Torsional levels of fluoroacetone

Let φ be the O–C–C–F dihedral angle of fluoroacetone (SMILES CC(=O)CF). In cm⁻¹, on 2π-periodic functions,

H = −(d/dφ)F(d/dφ) + V, F = 1.34 − 0.03 cos φ + 0.15 cos 2φ,
V = 946 + 521 cos φ − 562 cos 2φ − 157 cos 3φ − 4 cos 4φ + 16 cos 5φ.

V was fitted to MP2/def2-TZVP energies along a relaxed scan (rms error 20 cm⁻¹), and F to the inverse reduced moment of inertia; the rounded numbers define H. Let E₀ < E₁ < … be the levels whose states are even in φ. Bound the ground level E₀ and the spacings above it, and find what they prove about the shape of fluoroacetone. All claims are about this model, not about experiment.

Bounds, including derived ones, the tabulated min U and any figure marked "at least", are rounded outwards (lower ones down, upper ones up). Percentages come from the printed numbers.

Between 0° and 180°, V peaks at 70° (1705.7). The well at 0° has V = 760.000 and V″ = 2804.00, so its harmonic quantum is √(2·1.46000·2804.00) = 90.486 and its harmonic ground level 805.243. The well at 180° has V = 0.000 and V″ = 1820.00, so its harmonic quantum is √(2·1.52000·1820.00) = 74.383 and its harmonic ground level 37.192.

For any S(φ), Barta's inequality with exp S gives E₀ ≥ min U, where U = V − (FS′)′ − FS′². A cosine series S makes U a polynomial in cos φ, whose minimum is checked by Sturm's theorem.

S = −24 cos φ gives U ≈ 581.680 + 494.960 cos φ − 218.560 cos 2φ − 166.720 cos 3φ + 17.600 cos 4φ + 16.000 cos 5φ, with the minima 725 at 0° and 36.419 at 172°.

S = −29.1145 cos φ − 1.26401 cos 2φ gives a U with the minima 680 at 32°, 36.56884 at 166° and 36.56886 at 180°.

S = −34.43324 cos φ − 3.398116 cos 2φ − 0.357814 cos 3φ gives a U with the minima 36.57303 at 52°, 36.57287 at 166° and 36.57288 at 180°.

cosines in S | best min U found | distance to the upper bound 36.578348, relative to the zero-point energy 36.6 | time
1 | 36.41 | 0.46% | 90 ms
2 | 36.5688 | 0.026% | 200 ms
3 | 36.5728 | 0.015% | 200 ms
4 | 36.578278 | 0.00019% | 400 ms

Excited levels need another argument. Keep cos mφ for m ≤ M. Within the omitted waves H ≥ 1.18m², and only the first 5 of them couple back, so a finite matrix bounds every level from below. That floor passes E₆ only from m ≈ √(804.6/1.18) = 26.1. The upper ends are Ritz values, and the results after this table use M = 36. Rows that would repeat the one above are left out.

M | E₀ | E₆ | time
12 | [−10, 37] | [340, 1004] | 10 ms
18 | [36.57800, 36.57846] | [518, 805] | 20 ms
24 | [36.578347, 36.578348] | [710, 805] | 20 ms
30 | [36.578347, 36.578348] | [804.623231, 804.623232] | 30 ms

In this table Barta's bound with 4 cosines is passed at M = 24. The lowest harmonic level, 37.192, is too high by at least 0.61.

With E₁ in [180.0818, 180.0819], the spacing E₁ − E₀ is 143.50 to 143.51. The same truncation works in the other sector, where the bounds are subtracted before rounding. Among sin mφ, the lowest level is 72.588 to 72.589 above E₀. E₀ is about 1669.1 below the lowest peak, at 70°.

Which levels belong to the well at 0°? A Ritz vector's residual, over the certified distance to the neighbouring levels, bounds the error in any probability (Davis–Kahan), here by 2×10⁻⁵. The weights from 0° to 70°, with its symmetric images, are:

level | energy | weight
E₀ | [36.578347, 36.578348] | ≤ 0.001
E₁ | [180.0818, 180.0819] | ≤ 0.001
E₂ | [317.5973, 317.5974] | ≤ 0.001
E₃ | [450.4102, 450.4103] | ≤ 0.001
E₄ | [579.5128, 579.5129] | ≤ 0.001
E₅ | [705.5603, 705.5604] | ≤ 0.001
E₆ | [804.623231, 804.623232] | ≥ 0.999

So E₆ is the first of these levels to lie mostly in that range, and it is below the well's rim, 1705.7. That conformer of fluoroacetone is 768.04 to 768.05 cm⁻¹ above the ground level. Against the well at 180°, the minima alone would say 760.00, and the harmonic levels 768.05.

Gaps and ratios use the printed bounds unless stated. Intermediate decimals and uncertified values are each rounded from full precision, but the harmonic levels and the differences between wells use the printed ones.